An angle-dependent inverse-square term in two dimensions

(a) In polar coordinates in two dimensions, let K = −∇² + r² + V(θ)/r² with V = 1 + (1/10) cos 2θ + 2 cos 4θ (ħ²/2m = 1). Decide whether K is bounded below among states odd in θ, and if so enclose its lowest energy E₀ there.
(b) As in (a), with V = 2 + 2 cos 2θ + 2 cos 4θ.

Bounds are rounded outwards (lower ones down, upper ones up). Gaps and percentages come from the rounded numbers as printed.

(a) Let Λ be the lowest level among states odd in θ of the angular operator H = −d²/dθ² + V. The radial problem has Λ/r², so by Hardy's inequality K is bounded below in this sector if Λ > 0, and not if Λ < 0. Writing ψ = f(θ) sin θ turns H into −Δ + V on f, where Δf = f″ + 2f′ cot θ, with weight sin²θ, and V gains the constant 1. With c = cos θ ∈ [−1, 1] and the constant 1 included, V = 16c⁴ − 79c²/5 + 39/10.

For real W(θ), integrating ‖f′ + Wf‖² by parts gives H = A†A + U, with A = d/dθ + W and U = V + div W − W², where div W = W′ + 2W cot θ. As A†A ≥ 0, Λ ≥ inf U, and a number lies under U if the difference can be written with no negative term. With W = (bc³ + ac) sin θ, U = b²c⁸ + (2ab − b²)c⁶ + (a² − 2ab + 6b + 16)c⁴ + (−a² + 4a − 3b − 79/5)c² + 39/10 − a, and inf U is largest near a = 1.86 and b = −2.66. For W = (9c/5 − 13c³/5) sin θ,
  div W = −78c⁴/5 + 15c² − 9/5 and W² = −169c⁸/25 + 403c⁶/25 − 63c⁴/5 + 81c²/25
  U = 169c⁸/25 − 403c⁶/25 + 13c⁴ − 101c²/25 + 21/10
  U − 67/40 = (169/25)(c⁴ − 31c²/26 + 1/4)² + (1/100)(c² − 1/2)² ≥ 0
so Λ ≥ 67/40 = 1.675.

Take f = 1 + c² − 2c⁴/3, so that f′ = (8c³/3 − 2c) sin θ. Averaging over the normalized measure, ⟨cⁿ⁺²⟩/⟨cⁿ⟩ = (n + 1)/(n + 4) and odd moments vanish, so ⟨c²⟩ = 1/4, ⟨c⁴⟩ = 1/8, ⟨c⁶⟩ = 5/64, ⟨c⁸⟩ = 7/128, ⟨c¹⁰⟩ = 21/512 and ⟨c¹²⟩ = 33/1024. Then
  norm = ⟨4c⁸/9 − 4c⁶/3 − c⁴/3 + 2c² + 1⟩ = 7/288 − 5/48 − 1/24 + 1/2 + 1 = 397/288
  kinetic = ⟨−64c⁸/9 + 160c⁶/9 − 44c⁴/3 + 4c²⟩ = −7/18 + 25/18 − 11/6 + 1 = 1/6
  potential = ⟨64c¹²/9 − 1276c¹⁰/45 + 262c⁸/15 + 481c⁶/15 − 169c⁴/10 − 8c² + 39/10⟩ = 11/48 − 2233/1920 + 917/960 + 481/192 − 169/80 − 2 + 39/10 = 1481/640
and Λ ≤ (1/6 + 1481/640)/(397/288) = 14289/7940 < 1.800.

So K is bounded below in this sector. Its Friedrichs extension has E₀ = 2(1 + √Λ), which increases with Λ: E₀ ≥ 2(1 + √(67/40)) = 2 + √670/10 > 4.588 and E₀ ≤ 2(1 + √(14289/7940)) < 4.683.

So 4.588 ≤ E₀ ≤ 4.683, a gap of 2.0% of E₀ itself. Numerically (uncertified) E₀ ≈ 4.6817. On the same scale the lower bound misses it by 2.0%, and the upper by 0.028%.

(b) With c = cos θ ∈ [−1, 1] and the constant 1 included, V = 16c⁴ − 12c² + 3.

With W = (bc³ + ac) sin θ, U = b²c⁸ + (2ab − b²)c⁶ + (a² − 2ab + 6b + 16)c⁴ + (−a² + 4a − 3b − 12)c² + 3 − a, and inf U is largest near a = 0.997 and b = −2.58. For W = (c − 31c³/12) sin θ,
  div W = −31c⁴/2 + 47c²/4 − 1 and W² = −961c⁸/144 + 1705c⁶/144 − 37c⁴/6 + c²
  U = 961c⁸/144 − 1705c⁶/144 + 20c⁴/3 − 5c²/4 + 2
  U − 48/25 = (c² − 3/4)²[(961/144)(c² − 17/124)² + 13/1152] + (1/32)(c² − 1/4)² + 117/102400 ≥ 0
so Λ ≥ 48/25 = 1.92.

Take f = 1 + c²/2 − 2c⁴/3, so that f′ = (8c³/3 − c) sin θ. Averaging over the normalized measure, ⟨cⁿ⁺²⟩/⟨cⁿ⟩ = (n + 1)/(n + 4) and odd moments vanish, so ⟨c²⟩ = 1/4, ⟨c⁴⟩ = 1/8, ⟨c⁶⟩ = 5/64, ⟨c⁸⟩ = 7/128, ⟨c¹⁰⟩ = 21/512 and ⟨c¹²⟩ = 33/1024. Then
  norm = ⟨4c⁸/9 − 2c⁶/3 − 13c⁴/12 + c² + 1⟩ = 7/288 − 5/96 − 13/96 + 1/4 + 1 = 313/288
  kinetic = ⟨−64c⁸/9 + 112c⁶/9 − 19c⁴/3 + c²⟩ = −7/18 + 35/36 − 19/24 + 1/4 = 1/24
  potential = ⟨64c¹²/9 − 16c¹⁰ − 8c⁸ + 27c⁶ + 3c⁴/4 − 9c² + 3⟩ = 11/48 − 21/32 − 7/16 + 135/64 + 3/32 − 9/4 + 3 = 401/192
and Λ ≤ (1/24 + 401/192)/(313/288) = 1227/626 < 1.96007.

So K is bounded below in this sector. Its Friedrichs extension has E₀ = 2(1 + √Λ), which increases with Λ: E₀ ≥ 2(1 + √(48/25)) = 2 + 8√3/5 > 4.77128 and E₀ ≤ 2(1 + √(1227/626)) = 2 + √768102/313 < 4.80005.

So 4.77128 ≤ E₀ ≤ 4.80005, a gap of 0.60% of E₀ itself. Numerically (uncertified) E₀ ≈ 4.799887. On the same scale the lower bound misses it by 0.60%, and the upper by 0.0034%.